Quantum bond vibrations in a C₂₂H₁₆ skeleton with one four-membered ring, one five-membered ring, one six-membered ring and one seven-membered ring

In a Su–Schrieffer–Heeger model without Coulomb terms, 22 π electrons in all, each of spin ½, move on 22 carbon atoms, bonded along 1–2–3–4–5–6–7–8–9–10–11–12–13–14–15–16–12, 5–22–21–20–19–6, 7–13, 9–18–17–10. The one-electron matrix h has −t on each of the 25 bonds, and each t is the coordinate of its own untruncated oscillator, with the potential (t − 1)²/κ and the quantum ω. In units of an unstrained bond's hopping, κ = 0.4 and ω = 0.05. Enclose the ground energy E, counted from the free oscillators' zero-point energy.

Bounds are rounded outwards (lower ones down, upper ones up), and both terms of a bond's energy are rounded so as to lower it. The tables' gaps come from the printed numbers.

At t = 1, det(x + h) = x²² − 25x²⁰ + 263x¹⁸ − 2x¹⁷ − 1523x¹⁶ + 34x¹⁵ + 5338x¹⁴ − 232x¹³ − 11741x¹² + 818x¹¹ + 16273x¹⁰ − 1608x⁹ − 13905x⁸ + 1780x⁷ + 6948x⁶ − 1070x⁵ − 1830x⁴ + 316x³ + 202x² − 34x − 4. The occupied Hückel levels are −2.502, −2.226, −2.069, −1.681, −1.545, −1.182, −1.097, −0.901, −0.636, −0.486, −0.317, which before rounding give −29.285. A Lewis structure that doubles 1–2, 3–4, 5–22, 6–19, 7–8, 9–18, 10–17, 11–12, 13–14, 15–16, 20–21, at t = 1.4, gives E ≤ −11·2.4 = −26.4.

At any geometry the electrons' energy is at least −tr|X|, with X = h − μ, and tr|X| ≤ tr(A + XA⁻¹X)/2 for every matrix A > 0. That is quadratic in the t's, so H lies above a set of softened harmonic oscillators. For μ = 0 and a diagonal A, each atom adds −A/2. A bond gains −ct², with c the mean of 1/A on its two atoms, and its ground energy is −c/(1 − κc) + (ω/2)(√(1 − κc) − 1).
A = 1.9, as in McClelland's bound, gives E ≥ −22·0.95 − 25(0.6667 + 0.0028) = −37.6375. Better, take A = 1.4 on the one atom with one bond, 1.8 on the 14 atoms with two bonds and 2.2 on the seven atoms with three bonds:
one bond of type 1–2: c = 40/63, 1 − κc = 47/63, energy −0.8511 − 0.0035
eight bonds of type 2–2: c = 5/9, 1 − κc = 7/9, energy −0.7143 − 0.003
eleven bonds of type 2–3: c = 50/99, 1 − κc = 79/99, energy −0.633 − 0.0027
five bonds of type 3–3: c = 5/11, 1 − κc = 9/11, energy −0.5556 − 0.0024
So E ≥ −(1·1.4 + 14·1.8 + 7·2.2)/2 − 1·0.8546 − 8·0.7173 − 11·0.6357 − 5·0.558 = −37.3757.

From above, relaxing the bonds to t = 1 + κp, with p the bond order, moves the levels to −3.04, −2.73, −2.52, −2.11, −1.92, −1.48, −1.38, −1.14, −0.82, −0.69, −0.49, at an elastic cost of 3.693. From the unrounded levels, that determinant gives E ≤ −32.942, and mixing in states with one phonon and one electron–hole pair gives E ≤ −32.971 (50 ms). The unrounded levels' HOMO–LUMO gap goes from 0.401 to 0.665. The tables give upper minus lower bound relative to the upper bound's gain over Hückel, here 3.686. The choice A = |X|, with μ at the Fermi level, makes the inequality exact at one geometry. At the relaxed one its diagonal is 1.23, 1.73, 1.60, 1.59, 1.93, 1.91, 1.85, 1.59, 1.79, 1.80, 1.58, 1.89, 1.86, 1.55, 1.63, 1.54, 1.47, 1.47, 1.63, 1.67, 1.67, 1.63. The first two rows are worked above, and each later bound is a separate certificate with a full matrix A.
A | E ≥ | gap
a number | −37.6375 | 127%
by number of bonds | −37.3757 | 119%
|X| with every t ≈ 1.23 | −38.258 | 143%
|X| at the relaxed geometry | −33.073 | 2.8%
optimized (0.1 s) | −33.071 | 2.7%

At the relaxed geometry the comparison potential touches the true one and is convex, so for classical nuclei that geometry is the global minimum (to 10⁻⁶ in energy). The optimized A leaves frequencies of 0.54 to 0.91 times ω. Against the determinant it loses 0.129, 1.4% of that in the potential's minimum and 98.6% in zero-point energy, while the phonon admixture gains 0.029. Uncertified:
bonds | Hückel p | relaxed t | mean t in the lower bound
1–2 | 0.87 | 1.36 | 1.36
2–3 | 0.49 | 1.17 | 1.17
3–4 | 0.78 | 1.33 | 1.33
4–5 | 0.46 | 1.17 | 1.17
5–6 | 0.53 | 1.22 | 1.22
5–22 | 0.60 | 1.25 | 1.24
6–7 | 0.44 | 1.17 | 1.17
6–19 | 0.60 | 1.24 | 1.24
7–8 | 0.54 | 1.21 | 1.21
7–13 | 0.54 | 1.23 | 1.23
8–9 | 0.71 | 1.30 | 1.29
9–10 | 0.41 | 1.17 | 1.16
9–18 | 0.35 | 1.11 | 1.12
10–11 | 0.75 | 1.31 | 1.30
10–17 | 0.33 | 1.11 | 1.11
11–12 | 0.49 | 1.19 | 1.19
12–13 | 0.45 | 1.17 | 1.17
12–16 | 0.63 | 1.26 | 1.26
13–14 | 0.56 | 1.22 | 1.22
14–15 | 0.69 | 1.28 | 1.28
15–16 | 0.61 | 1.24 | 1.24
17–18 | 0.80 | 1.35 | 1.34
19–20, 21–22 | 0.68 | 1.27 | 1.27
20–21 | 0.64 | 1.25 | 1.25

one change | range of relaxed t | E ≥, relaxed A | E ≥, optimized A | E ≤ | gap
ω = 0.03 | as above | −33.021 | −33.020 | −32.959 | 1.7%
ω = 0.3 | as above | −33.726 | −33.670 | −33.092 | 15%
ω = 0.5 | as above | −34.248 | −34.113 | −33.169 | 24%
ω = 1 | as above | −35.553 | −35.137 | −33.319 | 45%
κ = 0.1 | 1.03 to 1.09 | −30.230 | −30.230 | −30.201 | 3.2%
κ = 0.2 | 1.06 to 1.18 | −31.176 | −31.176 | −31.121 | 3.0%
κ = 0.3 | 1.08 to 1.27 | −32.124 | −32.122 | −32.044 | 2.8%
κ = 1.2 | 1.25 to 2.13 | unstable | −40.745 | −40.509 | 2.1%
κ = 1.5 | 1.31 to 2.43 | unstable | −43.680 | −43.395 | 2.0%